Four quantum particles joined as a network of 5 bonds: bounds from springs

Four distinguishable particles of mass 1, except that number 4 has mass 4, move in the two-dimensional continuum at zero total momentum. They are bonded along 12, 13, 14, 23, 34, and H = Σpᵢ²/2mᵢ + Σ_bonds v(r), with ħ = 1. Bound the ground-state energy E for v = −1/r and v = r³.

Bounds are rounded outwards (lower ones down, upper ones up), and the constants in their formulas in the safe direction; error margins can move even an exact value by one in its last digit. Percentages come from the printed numbers.

If the kinetic energy is at least Σap², with each p conjugate to its bond, then E is at least the sum of the lowest levels e(a) of ap² + v. The naive split divides each particle's 1/2m equally among its bonds. Any springs kr²/2 on the bonds give a split that wastes nothing: if their ground state has ⟨r²⟩ = D on a bond, then a = kD²/2 and p = Σₗ⟨rₗ·r⟩pₗ/⟨r²⟩ (optimized Hall–Post). In the tables D, a and e are rounded down in turn, and sums count each bond of a row. For k = 1 the normal modes' z = ω² solve (z − 1)(2z − 7)(z − 4) = 0, and are 1, 3.50, 4, so Σω = ΣD ≈ 4.871.
bonds | naive a | D | a
12, 23 | 1/6 + 1/4 = 5/12 | 1.09833 | 0.60316
13 | 1/6 + 1/6 = 1/3 | 0.99999 | 0.49999
14, 34 | 1/6 + 1/16 = 11/48 | 0.83708 | 0.35035

For v = −1/r, scaling gives e(a) = −1/a. The best springs obey k ∝ 1/D^(3/2), solved by iteration (0.03 s) and rounded.
bond | naive e | e at k = 1 | tuned k | D | a | e
12 (×2) | −2.4000 | −1.6580 | 0.43 | 1.5817 | 0.5378 | −1.8595
13 | −3.0000 | −2.0001 | 0.64 | 1.2149 | 0.4723 | −2.1173
14 (×2) | −4.3637 | −2.8543 | 1 | 0.8991 | 0.4041 | −2.4747
Summing over bonds gives E ≥ −16.5274 (naive), −11.0247 (k = 1) and −10.7857 (tuned k). Parabolas α + 1.88 kr²/2 that touch v lie above it, so envelope theory gives Σα + Σω ≤ −8.0926 + 3.9361 × √1.88, and E ≤ −2.6956. A Gaussian with variances sD has ⟨H⟩ ≤ 0.98403/s − 5.7736/√s, so E ≤ −8.4688 at s = 0.116. Write it as exp(−ρ²/4s). Any function of this hyperradius ρ sees at most −0.65602∇² − 12.284/ρ in 6 dimensions, the operator that reproduces those terms, so E ≤ −9.2007. A sum of 50 Gaussians reaches −9.8648 (3.6 s).
Thus −10.7857 ≤ E ≤ −9.8648. Relative to the best upper bound, the three splits fall short by 68%, 12% and 9.3%, and the envelope misses by 73%. Tuning the springs closes 21% of the gap left at k = 1.

For v = r³, scaling gives e(a) ≥ 2.18746 a^(3/5). The best springs obey k ∝ √D, solved by iteration (0.03 s) and rounded.
bond | naive e | e at k = 1 | tuned k | D | a | e
12 (×2) | 1.2936 | 1.61510 | 1 | 1.10569 | 0.61127 | 1.62809
13 | 1.1315 | 1.44316 | 0.96 | 1.02463 | 0.50393 | 1.44998
14 (×2) | 0.9037 | 1.16584 | 0.89 | 0.87715 | 0.34237 | 1.14984
Summing over bonds gives E ≥ 5.5261 (naive), 7.00504 (k = 1) and 7.00584 (tuned k). Parabolas α + 2.51 kr²/2 that touch v lie below it, so envelope theory gives Σα + Σω ≥ −1.2577 + 4.7563 × √2.51, and E ≥ 6.2776. A Gaussian with variances sD has ⟨H⟩ ≤ 1.1891/s + 18.821 s^(3/2), so E ≤ 7.0352 at s = 0.282. Functions of its hyperradius see at most −0.79274∇² + 1.1442 ρ³ in 6 dimensions, so E ≤ 7.0207. A sum of 50 Gaussians reaches 7.0152 (1.0 s).
Thus 7.00584 ≤ E ≤ 7.0152. Relative to the best upper bound, the three splits fall short by 21%, 0.14% and 0.13%, and the envelope misses by 11%. Tuning the springs closes 8% of the gap left at k = 1.